Rydberg blockade on a 13-site patch of the maple-leaf lattice, at detuning Δ = 0

13 atoms sit on a triangular grid of spacing 1 (dots are empty):
 1   .   .
   2   3
 4   5   6
   7   .
 8   9  10
  11  12
13   .   .
A radius of 1.9 blockades 35 pairs. No such pair may be doubly excited. In units of half the Rabi frequency, H = −Σ σˣᵢ − Δk on the allowed configurations, where k counts excited atoms and Δ = 0. Bound the lowest energy E₀.

Bounds, including those on Hψ/ψ, ⟨k⟩ and the cliques' levels, are rounded outwards (lower ones down, upper ones up). Widths come from the printed bounds.

Keeping the blockade only inside the cliques {1,4}, {2,3,5,6}, {7,9,10,11}, {8,12,13} enlarges the space, which can only lower the energy. Each clique is then a superatom whose drive grows as √size, with lowest level −√4 = −2, −√3 > −1.733 and −√2 > −1.415, so E₀ ≥ −2×2 − 1.733 − 1.415 = −7.148.

Off-diagonal elements are ≤ 0, so E₀ ≥ min Hψ/ψ for any ψ > 0 (Barta). The N(k) configurations with k excitations leave at most F(k) atoms free to be excited. Take ψ = 0.55ᵏ. Then Hψ/ψ (last column) is lowest for an excited set that leaves the most free:
k | N | such a set | its free atoms | F | −k/0.55 − 0.55F ≥
0 | 1 | {} | {1…13} | 13 | −7.15
1 | 13 | {1} | {5…13} | 9 | −6.77
2 | 43 | {1,5} | {8,10,11,12,13} | 5 | −6.39
3 | 32 | {1,5,10} | {8,13} | 2 | −6.56
4 | 4 | {1,5,8,10} | {} | 0 | −7.28
So this ψ gives E₀ ≥ −7.28. From above, ψ = 0.45ᵏ weights the rows by N×0.2025ᵏ ≈ 1, 2.63, 1.76, 0.266, 0.00673. The unrounded weights give ⟨k⟩ ≥ 1.231, so E₀ ≤ −(2/0.45)⟨k⟩ ≤ −5.47.

Now let ψ be any function of k. Barta gives E₀ ≥ −6.63 if every ratio r(k) = ψ(k+1)/ψ(k) has F(k)r(k) ≤ 6.63 − k/r(k−1). Rounding each down:
  r(0) = 6.63/13 → 0.51
  r(1) = (6.63 − 1/0.51)/9 → 0.5188
  r(2) = (6.63 − 2/0.5188)/5 → 0.5549
  r(3) = (6.63 − 3/0.5549)/2 → 0.6118
and finally 6.63 − 4/0.6118 ≈ 0.092 ≥ 0. This is a tridiagonal eigenproblem with squared off-diagonals (k+1)F(k) = 13, 18, 15, 8. Rayleigh's upper bound replaces F(k) by its mean (k+1)N(k+1)/N(k), giving 13, 2²×43/13 ≈ 13.2, 3²×32/43 ≈ 6.70, 4²×4/32 ≈ 2.00.

Or each excited atom brings its own factor:
atoms | neighbours | factor | true occupation ≈
1, 13 | 1: {2,3,4} | 0.6 | 0.25
3, 12 | 3: {1,2,4,5,6} | 0.45 | 0.07
6, 10 | 6: {2,3,5,7,10} | 0.6 | 0.14
2, 11 | 2: {1,3…7} | 0.3 | 0.05
4, 8 | 4: {1,2,3,5,7,8} | 0.6 | 0.08
5, 9 | 5: {2,3,4,6,7,9} | 0.6 | 0.11
7 | 7: {2,4,5,6,8,9,10,11} | 0.45 | 0.04
Of the 93 configurations, none is worse than the first of these three:
  none excited, all free: −8×0.6 − 2×0.3 − 3×0.45 ≥ −6.750
  {3,7,12} excited, none free: −3/0.45 ≥ −6.667
  {2,8,10} excited, none free: −1/0.3 − 2/0.6 ≥ −6.667
So E₀ ≥ −6.750, against −7.28 with one factor.

Barta's and Rayleigh's bounds, each optimized separately, with parameters counted after symmetry and widths relative to the 5.6363 that driving provably gains:
  ψ(k), from the two tridiagonal eigenvalues (4 parameters): [−6.6266, −5.5070], 20%
  a factor per excited atom (7 parameters): [−6.7083, −5.6026], 20%
  × a function of k (10 parameters): [−6.1051, −5.6157], 8.7%
  × a factor per free atom (16 parameters): [−5.7122, −5.6351], 1.4%
  × pair factors at distance 2 in the blockade graph (29 parameters): [−5.6579, −5.6361], 0.39%
  eigenvector (all 93 configurations): [−5.6364, −5.6363]

Eigenvectors also give E₀ ≥ −5.2937 at Δ = −0.25 and −6.015 at 0.25. By concavity in Δ, the ground state's ⟨k⟩ lies between 4(5.6363 − 5.2937) = 1.3704 and 4(6.015 − 5.6363) = 1.5148.